Two electrons on a ring with a lattice of four wells

Two electrons (ħ = m = 1) move in the continuum on a ring of circumference 16, with −8 ≤ x ≤ 8, in the potential v(x) = −0.2 cos(πx/2). They have the softened Coulomb repulsion w(r) = 0.5/√(r² + 1) along the chord r = (16/π)|sin(πΔx/16)|. E is the lowest singlet without flux. What does a flux Φ of half a quantum do?

Bounds, including those on w and one-electron levels, are rounded outwards (lower ones down, upper ones up). Gaps come from the printed numbers.

The lowest one-electron levels are:
Φ | orbital | free wavenumber | energy to first order in v | certified at least
0 | 1 | 0 | 0 + 0 | −0.0161
0 | 2, 3 | ±(1/8)π | 0.0771 + 0 ± 0 | 0.0560, 0.0560
0 | 4, 5 | ±(1/4)π | 0.3084 + 0 ± 0.1000 | 0.2045, 0.4042
½ | 1, 2 | ±(1/16)π | 0.0193 + 0 ± 0 | 0.0022, 0.0022
Dropping w gives E ≥ −2 × 0.0161 = −0.0322, and w ≥ w(16/π) ≥ 0.096 raises that to 0.0638.

A preliminary trial state gives E ≤ 0.12. Bazley's inequality w ≥ P[P(w + c)⁻¹P]⁻¹P − c holds for any projection P and shift c > 0. If P keeps the orbital products with energy under the cutoff 0.12 + c, all others stay at or above 0.12, and a finite matrix gives the bound. For the orbitals (1,1) alone, ⟨w⟩ ≈ 0.188 would become 1/2.759 − 0.2 ≈ 0.162 at c = 0.2. The cutoff 0.32 keeps nine singlets and gives 0.112.

Rayleigh–Ritz gives upper bounds, and gaps are relative to w's effect, 0.145.
c | cutoff | states | lower | upper | gap | time
0.2 | 0.32 | 9 | 0.11289 | 0.11346 | 0.39% | 70 ms
1 | 1.12 | 25 | 0.113154 | 0.113218 | 0.044% | 70 ms
3 | 3.12 | 67 | 0.1131745 | 0.1131783 | 0.0026% | 80 ms
At the fixed cutoff 1.12, c = 0.05 gives 0.112957, c = 0.5 gives 0.113113, c = 1 gives 0.113154 and c = 1.1 gives only the omitted states' 1.12 − 1.1 = 0.02. Altogether 0.1131745 ≤ E ≤ 0.1131783.

The same method encloses the other states.
state | bound without w | main orbitals and weight | lower | upper | minus E
lowest triplet at Φ = 0 | 0.0399 | degenerate | 0.1557557 | 0.1557593 | [0.0425774, 0.0425848]
lowest singlet at Φ = ½ | 0.0044 | degenerate | 0.1489959 | 0.1489995 | [0.0358176, 0.0358250]
lowest triplet at Φ = ½ | 0.0044 | degenerate | 0.1202546 | 0.1202583 | [0.0070763, 0.0070838]
The flux raises the ground state by between 0.0070763 and 0.0070838. The ground state is a singlet at Φ = 0 and a triplet at Φ = ½.

Other repulsions give:
w | ground state at Φ = 0 | at Φ = ½ | shift
0.05/√(r² + 1) | singlet [−0.01397, −0.01396] | triplet [0.01629, 0.01630] | [0.03025, 0.03027]
0.125/√(r² + 1) | singlet [0.01094, 0.01095] | triplet [0.03394, 0.03395] | [0.02299, 0.02301]
0.25/√(r² + 1) | singlet [0.04806, 0.04807] | triplet [0.06304, 0.06305] | [0.01497, 0.01499]
0.75/√(r² + 1) | singlet [0.17265, 0.17266] | triplet [0.17638, 0.17639] | [0.00372, 0.00374]